Choosing among the T1 and T2′ conditions

Example 1: protonated hydrogen cyanide with its N–H4 bond stretched to 1.75 Å, in 6-31G

Protonated hydrogen cyanide (CH₂N⁺, SMILES C#[NH+]), with its N–H4 bond stretched from 1.02 to 1.75 Å. Its nuclei are fixed at these points, in Å:
C 0 0 0.649
N 0 0 −0.484
H3 0 0 1.724
H4 0 0 −2.234
We keep 10 electrons in 20 localized RHF/6-31G orbitals, and freeze 4 core electrons. Filled in Hartree–Fock: 1 = σ(C–N), 2 = πx(C–N), 3 = πy(C–N), 4 = σ(C–H3), 5 = σ(N–H4). Empty: 6 = σ*(C–N), 7 = πx*(C–N), 8 = πy*(C–N), 9 = σ*(C–H3), 10 = σ*(N–H4). Outer (empty, and beyond the valence shells): 11–14 = s, px, py, pz on C; 15–18 = s, px, py, pz on N; 19 = s on H3; 20 = s on H4.

H is the Hamiltonian in these orbitals, defined by its integrals rounded to doubles, and E₀ is its lowest singlet energy, in this finite basis and not the continuum. Energies are in millihartree, measured from the Hartree–Fock energy, rounded to −92.97705 hartree. Hartree–Fock means the solution that our iterations reach, which need not be the lowest. Bounds are proved, rounding errors included, and other numbers are only computed. The bounds are rounded outwards, and the windows between them come from the printed numbers. A solve can stop short of its optimum, usually by under 0.1 millihartree, so two solves of the same program can differ slightly.

A lower bound L comes from a semidefinite program that writes H − L as a sum of squares, plus terms that vanish at this electron number and spin. The P, Q and G conditions supply the squares O†O in which O is a sum of terms a_p a_q (P), of terms a†_p a†_q (Q), or of terms a†_p a_q and a constant (G). The T2′ condition supplies (C + u)†(C + u) + (C + v)(C + v)†, whose three-body parts cancel. Here C is a sum of cubic terms a†_p a_q a_r, and u and v are sums of single annihilators. The T1 condition supplies C†C + CC† with C a sum of terms a_p a_q a_r. For a singlet, T1 and T2′ each split by the spin of C, into a doublet and a quartet part. The quartet part of T2′ has no u or v, so it is plain T2. The dual program minimizes the energy over one- and two-electron density matrices that give the vanishing terms a zero mean and no allowed square a negative one. No real state need have these relaxed density matrices. A square's mean is a quadratic form in its coefficients, so each condition says that this form's matrix has no negative eigenvalue. To write it, we normal-order the terms with respect to Hartree–Fock, and count distinct products of spin-orbital operators as orthonormal.

An upper bound comes from a trial state, for which we try two or more choices of orbitals and starting point, suggested by a rough solve with the whole T2′ doublet, and keep the most promising. Apart from the bound, we compute the state's second-order perturbation correction, from a random sample of its terms if there are too many to sum.

A selected-CI trial state of about 2 million determinants in natural orbitals gives E₀ ≤ −238.4, and second-order perturbation theory would lower its energy by less than 0.01. P, Q and G give E₀ ≥ −287.2, so the window between the bounds is 48.8 wide.

P, Q, G and the whole T2′ doublet give E₀ ≥ −240.5, a window of 2.1. All of T1 and the T2 quartet add less than 0.1 to that.

In full, the cubic conditions have 2660 rows (T1 doublet), 1140 rows (T1 quartet), 8000 rows (T2′ doublet) and 3800 rows (T2 quartet), one for each independent cubic term. We now start again without them, and add only some at a time, chosen by where their three orbital indices lie. Each round tries several additions, and keeps the one that gains most per new row. We stop after nine rounds, or sooner if we have fewer than four additions to try, or if what is left to gain is under 3% of the rise from our first bound to the whole T2′ doublet's. The sets of orbitals are these.
set | what it holds | orbitals
occupied | the filled orbitals | 1–5
empty | the empty orbitals | 6–20
π | the π bonds and antibonds | 2, 3, 7, 8
correlated | the orbitals whose occupation changes most in the trial state | 2–5, 7, 8, 10

Before trying a change, we find the lowest and the fifth-lowest eigenvalue of the enlarged matrix at the present relaxed density matrices, in thousandths. A negative eigenvalue is a violation, and any above −0.05 is shown as 0.

For each cubic condition we consider all its rows, those with a repeated index, and those with at least one, two or three indices in each set. A round's candidates are the ones that would add at least 20 rows and at least 25% to our cubic rows, with only one of each size for each condition. If there are more than nine, we make a quick estimate of the lowest eigenvalue with each, and try the six with the lowest ratio of that to √(new rows), and three others at random.

Round 1. We try 9 of the 53 candidates.
addition | new rows | lowest eigenvalue | fifth
(a) T1 doublet, all three indices in the π set | 20 | −6.5 | −0.2
(b) T1 doublet, all three indices in the correlated set | 112 | −11.8 | −4.6
(c) T1 quartet, at least two indices in the empty set | 980 | −2.1 | −0.9
(d) T2′ doublet, at least two indices in the occupied set | 1250 | −20.2 | −11.4
(e) T2′ doublet, all three indices in the π set | 64 | −6.9 | −4.7
(f) T2′ doublet, all three indices in the correlated set | 343 | −14.6 | −10.8
(g) T2 quartet, all three indices in the occupied set | 50 | −6.7 | −1.4
(h) T2 quartet, at least two indices in the occupied set | 575 | −12.0 | −6.0
(i) T2 quartet, all three indices in the π set | 24 | −3.1 | 0
Gains (here and below, from the unrounded bounds), largest first: (d) 24.7, (h) 5.2, (f) 3.7, (b) 1.6, (e) 0.71, (a) 0.52, (c) 0.41, (g) 0.32, (i) 0.23.
We add (a), which gives E₀ ≥ −286.7, a window of 48.3.

Round 2, with 20 rows of T1 doublet. We try 9 of the 52 candidates.
addition | new rows | lowest eigenvalue | fifth
(a) T1 doublet, at least two indices in the π set | 256 | −7.8 | −4.3
(b) T1 doublet, all three indices in the correlated set | 92 | −6.1 | −3.2
(c) T2′ doublet, at least two indices in the occupied set | 1250 | −18.1 | −10.5
(d) T2′ doublet, all three indices in the π set | 64 | −3.1 | −1.3
(e) T2′ doublet, all three indices in the correlated set | 343 | −12.0 | −7.9
(f) T2′ doublet, at least one index in the correlated set | 5803 | −28.6 | −19.7
(g) T2 quartet, all three indices in the occupied set | 50 | −5.2 | −1.1
(h) T2 quartet, at least two indices in the occupied set | 575 | −11.6 | −5.5
(i) T2 quartet, all three indices in the correlated set | 147 | −6.9 | −3.8
Gains, largest first: (f) 41.1, (c) 24.1, (h) 4.9, (e) 3.2, (a) 1.2, (b) 1.1, (i) 1.0, (d) 0.27, (g) 0.22.
We add (c), which gives E₀ ≥ −262.5, a window of 24.1.

Round 3, with 20 rows of T1 doublet and 1250 rows of T2′ doublet. We try 9 of the 35 candidates.
addition | new rows | lowest eigenvalue | fifth
(a) T1 doublet, at least one index in the empty set | 2602 | −3.4 | −2.2
(b) T1 doublet, at least one index in the π set | 1280 | −2.8 | −0.9
(c) T1 quartet, all three indices in the empty set | 455 | 0 | 0
(d) T2′ doublet, in full | 6750 | −12.6 | −7.4
(e) T2′ doublet, at least two indices in the π set | 536 | −6.0 | −2.6
(f) T2′ doublet, at least one index in the π set | 3032 | −8.9 | −5.9
(g) T2′ doublet, at least two indices in the correlated set | 1350 | −9.5 | −5.2
(h) T2′ doublet, at least one index in the correlated set | 4590 | −12.3 | −7.3
(i) T2′ doublet, a repeated index | 870 | −5.5 | −2.7
Gains, largest first: (d) 22.1, (h) 20.3, (f) 15.5, (g) 11.6, (i) 6.4, (e) 5.4, (a) 2.4, (b) 0.34, (c) 0.00.
We add (e), which gives E₀ ≥ −257.1, a window of 18.7.

Round 4, with 20 rows of T1 doublet and 1786 rows of T2′ doublet. We try 9 of the 31 candidates.
addition | new rows | lowest eigenvalue | fifth
(a) T1 doublet, at least two indices in the correlated set | 729 | −1.0 | 0
(b) T1 quartet, all three indices in the empty set | 455 | 0 | 0
(c) T2′ doublet, at least one index in the occupied set | 3003 | −6.6 | −3.0
(d) T2′ doublet, in full | 6214 | −8.3 | −4.0
(e) T2′ doublet, at least one index in the π set | 2496 | −4.3 | −2.4
(f) T2′ doublet, at least two indices in the correlated set | 814 | −4.9 | −2.5
(g) T2′ doublet, at least one index in the correlated set | 4054 | −8.0 | −3.7
(h) T2′ doublet, a repeated index | 754 | −3.8 | −1.6
(i) T2 quartet, at least one index in the π set | 1880 | −0.4 | −0.2
Gains, largest first: (d) 16.6, (c) 15.0, (g) 14.9, (e) 10.0, (f) 6.1, (h) 5.7, (i) 0.10, (a) 0.02, (b) 0.00.
We add (h), which gives E₀ ≥ −251.4, a window of 13.0.

Round 5, with 20 rows of T1 doublet and 2540 rows of T2′ doublet. We try 9 of the 27 candidates.
addition | new rows | lowest eigenvalue | fifth
(a) T1 doublet, all three indices in the empty set | 1118 | 0 | 0
(b) T2′ doublet, at least one index in the occupied set | 2808 | −2.9 | −2.1
(c) T2′ doublet, all three indices in the empty set | 2652 | −1.4 | −0.6
(d) T2′ doublet, in full | 5460 | −4.1 | −2.4
(e) T2′ doublet, at least one index in the π set | 2340 | −3.0 | −1.7
(f) T2′ doublet, at least two indices in the correlated set | 756 | −2.2 | −1.2
(g) T2′ doublet, at least one index in the correlated set | 3744 | −4.0 | −2.2
(h) T2 quartet, at least one index in the empty set | 3750 | −0.3 | −0.2
(i) T2 quartet, at least one index in the correlated set | 2786 | −0.1 | −0.1
Gains, largest first: (d) 10.9, (g) 10.1, (b) 9.9, (e) 7.8, (f) 4.5, (c) 2.5, (h) 0.19, (a) 0.00, (i) 0.00.
We add (f), which gives E₀ ≥ −246.9, a window of 8.5.

Round 6, with 20 rows of T1 doublet and 3296 rows of T2′ doublet. We try 9 of the 24 candidates.
addition | new rows | lowest eigenvalue | fifth
(a) T1 doublet, all three indices in the empty set | 1118 | 0 | 0
(b) T1 doublet, at least one index in the empty set | 2602 | −0.6 | −0.5
(c) T1 doublet, in full | 2640 | −0.6 | −0.5
(d) T2′ doublet, at least one index in the occupied set | 2196 | −1.9 | −1.1
(e) T2′ doublet, all three indices in the empty set | 2508 | −1.4 | −0.4
(f) T2′ doublet, in full | 4704 | −3.2 | −1.2
(g) T2′ doublet, at least one index in the π set | 1728 | −2.3 | −0.8
(h) T2′ doublet, at least one index in the correlated set | 2988 | −2.7 | −1.1
(i) T2 quartet, at least two indices in the empty set | 3225 | −0.1 | 0
Gains, largest first: (f) 6.4, (d) 5.6, (h) 5.6, (g) 4.0, (e) 1.8, (c) 0.43, (b) 0.42, (a) 0.00, (i) 0.00.
We add (d), which gives E₀ ≥ −241.2, a window of 2.8.

Example 2: protonated hydrogen cyanide with its C–N bond stretched to 1.70 Å, in 6-31G*

The definitions and methods carry over from above, with every symbol now referring to this example.

Protonated hydrogen cyanide (CH₂N⁺, SMILES C#[NH+]), with its C–N bond stretched from 1.13 to 1.70 Å. Its nuclei are fixed at these points, in Å:
C 0 0 0.903
N 0 0 −0.797
H3 0 0 1.977
H4 0 0 −1.813
We keep 10 electrons in 30 localized RHF/6-31G* orbitals, and freeze 4 core electrons. Filled in Hartree–Fock: 1 = σ(C–N), 2 = πx(C–N), 3 = πy(C–N), 4 = σ(C–H3), 5 = σ(N–H4). Empty: 6 = σ*(C–N), 7 = πx*(C–N), 8 = πy*(C–N), 9 = σ*(C–H3), 10 = σ*(N–H4). Outer (empty, and beyond the valence shells): 11–19 = s, px, py, pz, dxy, dyz, dz², dxz, dx²−y² on C; 20–28 = s, px, py, pz, dxy, dyz, dz², dxz, dx²−y² on N; 29 = s on H3; 30 = s on H4.

Energies are in millihartree, measured from the Hartree–Fock energy, rounded to −92.77006 hartree.

A selected-CI trial state of about 2 million determinants in localized orbitals gives E₀ ≤ −429.4, and second-order perturbation theory would lower its energy by 0.79. P and G alone give E₀ ≥ −525.8, so the window between the bounds is 96.4 wide.

P, Q, G and the whole T2′ doublet give E₀ ≥ −437.4, a window of 8.0. All of T1 and the T2 quartet add less than 0.1 to that.

In full, the cubic conditions have 8990 rows (T1 doublet), 4060 rows (T1 quartet), 27000 rows (T2′ doublet) and 13050 rows (T2 quartet), one for each independent cubic term. The sets of orbitals are these.
set | what it holds | orbitals
occupied | the filled orbitals | 1–5
empty | the empty orbitals | 6–30
valence | the valence orbitals | 1–10
correlated | the orbitals whose occupation changes most in the trial state | 1–3, 6–8

We also try Q in every round until we add it.

Round 1. We try Q and 9 of the 54 candidates.
addition | new rows | lowest eigenvalue | fifth
(a) Q, in full | 900 | −114.4 | −3.3
(b) T1 doublet, all three indices in the valence set | 330 | −108.7 | −77.4
(c) T1 doublet, all three indices in the correlated set | 70 | −73.5 | −6.7
(d) T1 doublet, a repeated index | 870 | −91.6 | −86.7
(e) T1 quartet, at least one index in the empty set | 4050 | −11.0 | −6.7
(f) T2′ doublet, all three indices in the valence set | 1000 | −129.2 | −116.0
(g) T2′ doublet, at least two indices in the valence set | 7000 | −135.0 | −120.0
(h) T2′ doublet, all three indices in the correlated set | 216 | −111.9 | −21.1
(i) T2 quartet, all three indices in the correlated set | 90 | −37.7 | −9.0
(j) T2 quartet, in full | 13050 | −45.2 | −22.0
Gains (here and below, from the unrounded bounds), largest first: (g) 76.3, (j) 23.9, (f) 17.9, (b) 8.1, (a) 7.1, (h) 4.9, (d) 3.6, (c) 3.0, (i) 1.8, (e) 1.2.
We add (c), which gives E₀ ≥ −522.8, a window of 93.4.

Round 2, with 70 rows of T1 doublet. We try Q and 9 of the 53 candidates.
addition | new rows | lowest eigenvalue | fifth
(a) Q, in full | 900 | −50.6 | −1.2
(b) T1 doublet, all three indices in the valence set | 260 | −44.0 | −21.9
(c) T1 doublet, at least two indices in the valence set | 2260 | −48.2 | −44.5
(d) T1 doublet, a repeated index | 840 | −36.6 | −30.3
(e) T1 quartet, at least two indices in the valence set | 1020 | −9.1 | −4.2
(f) T2′ doublet, at least two indices in the occupied set | 2000 | −48.8 | −27.6
(g) T2′ doublet, all three indices in the valence set | 1000 | −69.2 | −39.4
(h) T2′ doublet, all three indices in the correlated set | 216 | −21.5 | −8.1
(i) T2 quartet, all three indices in the occupied set | 50 | −8.8 | −0.1
(j) T2 quartet, a repeated index | 870 | −2.8 | −0.6
Gains, largest first: (f) 18.9, (g) 15.0, (c) 8.4, (b) 5.1, (a) 4.7, (d) 3.7, (h) 1.9, (e) 0.96, (j) 0.27, (i) 0.12.
We add (b), which gives E₀ ≥ −517.7, a window of 88.3.

Round 3, with 330 rows of T1 doublet. We try Q and 9 of the 48 candidates.
addition | new rows | lowest eigenvalue | fifth
(a) Q, in full | 900 | −10.0 | 0
(b) T1 doublet, in full | 8660 | −11.0 | −10.4
(c) T1 doublet, at least two indices in the valence set | 2000 | −6.0 | −4.5
(d) T1 quartet, at least two indices in the correlated set | 380 | −0.8 | 0
(e) T2′ doublet, all three indices in the occupied set | 125 | −6.5 | 0
(f) T2′ doublet, at least one index in the occupied set | 11375 | −42.7 | −26.7
(g) T2′ doublet, all three indices in the valence set | 1000 | −26.3 | −17.9
(h) T2′ doublet, at least two indices in the valence set | 7000 | −37.9 | −26.9
(i) T2′ doublet, all three indices in the correlated set | 216 | −9.4 | −6.2
(j) T2′ doublet, at least two indices in the correlated set | 2808 | −27.6 | −16.5
Gains, largest first: (f) 69.5, (h) 68.2, (j) 19.1, (g) 9.9, (b) 6.8, (c) 3.2, (a) 1.7, (i) 0.54, (e) 0.10, (d) 0.01.
We add (g), which gives E₀ ≥ −507.8, a window of 78.4.

Round 4, with 330 rows of T1 doublet and 1000 rows of T2′ doublet. We try Q and 9 of the 41 candidates.
addition | new rows | lowest eigenvalue | fifth
(a) Q, in full | 900 | −6.5 | 0
(b) T2′ doublet, at least one index in the occupied set | 10500 | −21.5 | −12.3
(c) T2′ doublet, at least two indices in the valence set | 6000 | −15.2 | −11.7
(d) T2′ doublet, at least one index in the valence set | 18000 | −23.6 | −13.6
(e) T2′ doublet, at least two indices in the correlated set | 2160 | −11.6 | −6.7
(f) T2′ doublet, at least one index in the correlated set | 12240 | −20.8 | −12.5
(g) T2′ doublet, a repeated index | 2360 | −7.7 | −3.9
(h) T2 quartet, at least two indices in the empty set | 12125 | −1.4 | −1.2
(i) T2 quartet, a repeated index | 870 | −0.1 | 0
(j) T2 quartet, in full | 13050 | −2.2 | −2.0
Gains, largest first: (d) 69.8, (b) 61.5, (c) 58.3, (f) 53.2, (e) 23.6, (g) 16.7, (j) 12.6, (h) 7.8, (a) 1.4, (i) 0.00.
We add (e), which gives E₀ ≥ −484.3, a window of 54.9.

Round 5, with 330 rows of T1 doublet and 3160 rows of T2′ doublet. We try Q and 9 of the 34 candidates.
addition | new rows | lowest eigenvalue | fifth
(a) Q, in full | 900 | −5.9 | 0
(b) T1 doublet, at least one index in the correlated set | 4080 | −1.3 | 0
(c) T1 quartet, at least two indices in the valence set | 1020 | 0 | 0
(d) T2′ doublet, at least one index in the occupied set | 8880 | −14.8 | −4.6
(e) T2′ doublet, at least two indices in the empty set | 22880 | −14.9 | −5.1
(f) T2′ doublet, in full | 23840 | −15.6 | −5.4
(g) T2′ doublet, at least two indices in the valence set | 3840 | −6.1 | −3.3
(h) T2′ doublet, at least one index in the valence set | 15840 | −15.6 | −5.3
(i) T2′ doublet, a repeated index | 2000 | −6.8 | −2.1
(j) T2 quartet, in full | 13050 | −1.1 | −0.9
Gains, largest first: (f) 46.8, (h) 46.2, (d) 42.6, (e) 40.3, (g) 34.8, (i) 19.7, (j) 4.7, (a) 1.7, (b) 0.00, (c) 0.00.
We add (i), which gives E₀ ≥ −464.6, a window of 35.2.

Round 6, with 330 rows of T1 doublet and 5160 rows of T2′ doublet. We try Q and 9 of the 29 candidates.
addition | new rows | lowest eigenvalue | fifth
(a) Q, in full | 900 | −3.1 | 0
(b) T1 doublet, at least two indices in the empty set | 8160 | −2.4 | 0
(c) T1 quartet, in full | 4060 | 0 | 0
(d) T2′ doublet, at least one index in the occupied set | 8460 | −7.1 | −2.6
(e) T2′ doublet, at least two indices in the empty set | 21000 | −7.4 | −3.0
(f) T2′ doublet, in full | 21840 | −7.9 | −3.2
(g) T2′ doublet, at least two indices in the valence set | 3600 | −4.9 | −1.9
(h) T2′ doublet, at least one index in the valence set | 15000 | −7.9 | −3.1
(i) T2′ doublet, at least one index in the correlated set | 9720 | −6.6 | −2.4
(j) T2 quartet, all three indices in the empty set | 7500 | 0 | 0
Gains, largest first: (f) 27.1, (h) 26.9, (i) 24.7, (d) 24.3, (e) 21.8, (g) 21.7, (b) 0.59, (a) 0.55, (c) 0.00, (j) 0.00.
We add (g), which gives E₀ ≥ −442.9, a window of 13.5.

Round 7, with 330 rows of T1 doublet and 8760 rows of T2′ doublet. We try Q and 9 of the 24 candidates.
addition | new rows | lowest eigenvalue | fifth
(a) Q, in full | 900 | −0.8 | 0
(b) T1 doublet, all three indices in the empty set | 5160 | −0.6 | 0
(c) T1 doublet, at least two indices in the empty set | 8160 | −0.6 | 0
(d) T1 doublet, in full | 8660 | −0.9 | −0.7
(e) T1 doublet, at least one index in the valence set | 6000 | −0.7 | 0
(f) T1 doublet, at least one index in the correlated set | 4080 | 0 | 0
(g) T1 quartet, at least one index in the valence set | 2920 | 0 | 0
(h) T1 quartet, in full | 4060 | 0 | 0
(i) T2′ doublet, at least one index in the occupied set | 5700 | −1.3 | −0.7
(j) T2′ doublet, at least one index in the valence set | 11400 | −1.6 | −0.9
Gains, largest first: (j) 5.2, (i) 3.6, (a) 0.01, (b) 0.00, (c) 0.00, (d) 0.00, (e) 0.00, (f) 0.00, (g) 0.00, (h) 0.00.
We add (i), which gives E₀ ≥ −439.3, a window of 9.9.

Example 3: oxaziridine, in STO-3G

The definitions and methods carry over from above, with every symbol now referring to this example.

Oxaziridine (CH₃NO, SMILES C1NO1). Its nuclei are fixed at these points, in Å:
C −0.018 −0.264 0.716
N 0.162 −0.477 −0.667
O −0.029 0.824 −0.127
H4 0.868 −0.382 1.333
H5 −0.961 −0.522 1.196
H6 −0.7 −0.763 −1.141
We keep 18 electrons in 15 localized RHF/STO-3G orbitals, and freeze 6 core electrons. Filled in Hartree–Fock: 1 = σ(C–N), 2 = σ(C–O), 3 = σ(C–H4), 4 = σ(C–H5), 5 = sp(N), 6 = σ(N–O), 7 = σ(N–H6), 8 = s(O), 9 = p(O). Empty: 10 = σ*(C–N), 11 = σ*(C–O), 12 = σ*(C–H4), 13 = σ*(C–H5), 14 = σ*(N–O), 15 = σ*(N–H6).

Energies are in millihartree, measured from the Hartree–Fock energy, rounded to −166.63822 hartree.

A selected-CI trial state of about 500,000 determinants in localized orbitals gives E₀ ≤ −187.0, and second-order perturbation theory would lower its energy by 0.06. P and G alone give E₀ ≥ −294.3, so the window between the bounds is 107.3 wide.

P, Q, G and the whole T2′ doublet give E₀ ≥ −188.9, a window of 1.9. All of T1 and the T2 quartet add less than 0.1 to that.

In full, the cubic conditions have 1120 rows (T1 doublet), 455 rows (T1 quartet), 3375 rows (T2′ doublet) and 1575 rows (T2 quartet), one for each independent cubic term. The sets of orbitals are these.
set | what it holds | orbitals
occupied | the filled orbitals | 1–9
O | the orbitals that involve O | 2, 6, 8, 9, 11, 14
empty | the empty orbitals | 10–15
correlated | the orbitals whose occupation changes most in the trial state | 1, 2, 6, 10, 11, 14

We also try Q in every round until we add it.

Round 1. We try Q and 9 of the 31 candidates.
addition | new rows | lowest eigenvalue | fifth
(a) Q, in full | 225 | −105.7 | −17.6
(b) T1 doublet, at least one index in the occupied set | 1050 | −46.5 | −31.8
(c) T1 doublet, at least one index in the correlated set | 880 | −90.1 | −28.6
(d) T1 doublet, a repeated index | 210 | −88.1 | −57.8
(e) T1 doublet, in full | 1120 | −97.3 | −69.0
(f) T1 quartet, at least two indices in the occupied set | 300 | −21.1 | −6.9
(g) T1 quartet, all three indices in the correlated set | 20 | −13.4 | 0
(h) T2′ doublet, all three indices in the occupied set | 729 | −56.2 | −46.5
(i) T2′ doublet, at least one index in the correlated set | 2646 | −121.3 | −57.0
(j) T2′ doublet, a repeated index | 645 | −116.5 | −98.4
Gains (here and below, from the unrounded bounds), largest first: (i) 89.5, (e) 61.8, (a) 55.7, (j) 54.1, (b) 48.5, (c) 47.2, (d) 24.3, (h) 9.8, (f) 5.0, (g) 1.9.
We add (a), which gives E₀ ≥ −238.6, a window of 51.6.

Round 2, with 225 rows of Q. We try 9 of the 31 candidates.
addition | new rows | lowest eigenvalue | fifth
(a) T1 quartet, all three indices in the correlated set | 20 | −2.6 | 0
(b) T1 quartet, in full | 455 | −6.1 | −3.9
(c) T2′ doublet, at least one index in the occupied set | 3159 | −26.9 | −21.9
(d) T2′ doublet, all three indices in the correlated set | 216 | −7.1 | −5.9
(e) T2′ doublet, at least one index in the correlated set | 2646 | −25.0 | −20.5
(f) T2′ doublet, a repeated index | 645 | −13.0 | −7.7
(g) T2′ doublet, in full | 3375 | −27.6 | −24.7
(h) T2 quartet, at least two indices in the correlated set | 549 | −6.6 | −5.4
(i) T2 quartet, a repeated index | 210 | −1.5 | −1.1
Gains, largest first: (g) 49.7, (c) 48.7, (e) 38.4, (f) 11.7, (b) 6.8, (h) 5.6, (d) 2.2, (i) 0.48, (a) 0.19.
We add (f), which gives E₀ ≥ −226.9, a window of 39.9.

Round 3, with 225 rows of Q and 645 rows of T2′ doublet. We try 9 of the 24 candidates.
addition | new rows | lowest eigenvalue | fifth
(a) T1 doublet, in full | 1120 | −7.7 | −6.0
(b) T1 quartet, at least one index in the correlated set | 371 | −4.9 | −2.1
(c) T2′ doublet, at least two indices in the occupied set | 1800 | −18.5 | −12.2
(d) T2′ doublet, at least one index in the occupied set | 2610 | −19.6 | −16.0
(e) T2′ doublet, at least two indices in the correlated set | 930 | −10.9 | −9.5
(f) T2′ doublet, at least one index in the correlated set | 2226 | −19.0 | −15.6
(g) T2′ doublet, in full | 2730 | −20.1 | −16.3
(h) T2 quartet, all three indices in the occupied set | 324 | −1.3 | −0.5
(i) T2 quartet, at least one index in the correlated set | 1251 | −6.3 | −5.3
Gains, largest first: (g) 38.0, (d) 37.8, (f) 34.8, (c) 30.8, (e) 22.6, (a) 13.3, (i) 10.8, (b) 2.5, (h) 0.17.
We add (e), which gives E₀ ≥ −204.3, a window of 17.3.

Round 4, with 225 rows of Q and 1575 rows of T2′ doublet. We try 9 of the 20 candidates.
addition | new rows | lowest eigenvalue | fifth
(a) T1 doublet, in full | 1120 | −2.7 | −1.8
(b) T2′ doublet, at least two indices in the occupied set | 1254 | −6.2 | −4.3
(c) T2′ doublet, at least one index in the occupied set | 1740 | −6.8 | −5.6
(d) T2′ doublet, at least one index in the O set | 1338 | −4.9 | −3.4
(e) T2′ doublet, at least two indices in the empty set | 546 | −5.7 | −3.3
(f) T2′ doublet, at least one index in the empty set | 1410 | −6.9 | −5.4
(g) T2′ doublet, at least one index in the correlated set | 1296 | −5.9 | −4.5
(h) T2′ doublet, in full | 1800 | −7.1 | −5.7
(i) T2 quartet, at least one index in the correlated set | 1251 | −0.8 | −0.4
Gains, largest first: (h) 15.4, (c) 15.3, (f) 15.2, (g) 12.2, (e) 12.1, (b) 11.7, (d) 8.1, (a) 2.3, (i) 0.37.
We add (e), which gives E₀ ≥ −192.2, a window of 5.2.

Round 5, with 225 rows of Q and 2121 rows of T2′ doublet. We try 9 of the 12 candidates.
addition | new rows | lowest eigenvalue | fifth
(a) T1 doublet, at least one index in the occupied set | 1050 | −0.5 | −0.1
(b) T1 doublet, at least one index in the correlated set | 880 | −0.4 | 0
(c) T1 doublet, in full | 1120 | −0.5 | −0.3
(d) T2′ doublet, in full | 1254 | −2.2 | −1.6
(e) T2′ doublet, at least one index in the O set | 978 | −1.4 | −1.0
(f) T2′ doublet, at least one index in the correlated set | 864 | −1.7 | −1.2
(g) T2 quartet, at least two indices in the occupied set | 1026 | 0 | 0
(h) T2 quartet, at least one index in the occupied set | 1485 | −0.1 | 0
(i) T2 quartet, at least two indices in the correlated set | 549 | 0 | 0
Gains, largest first: (d) 3.1, (f) 2.1, (e) 1.6, (c) 0.05, (a) 0.03, (b) 0.00, (g) 0.00, (h) 0.00, (i) 0.00.
We add (d), which gives E₀ ≥ −189.0, a window of 2.0.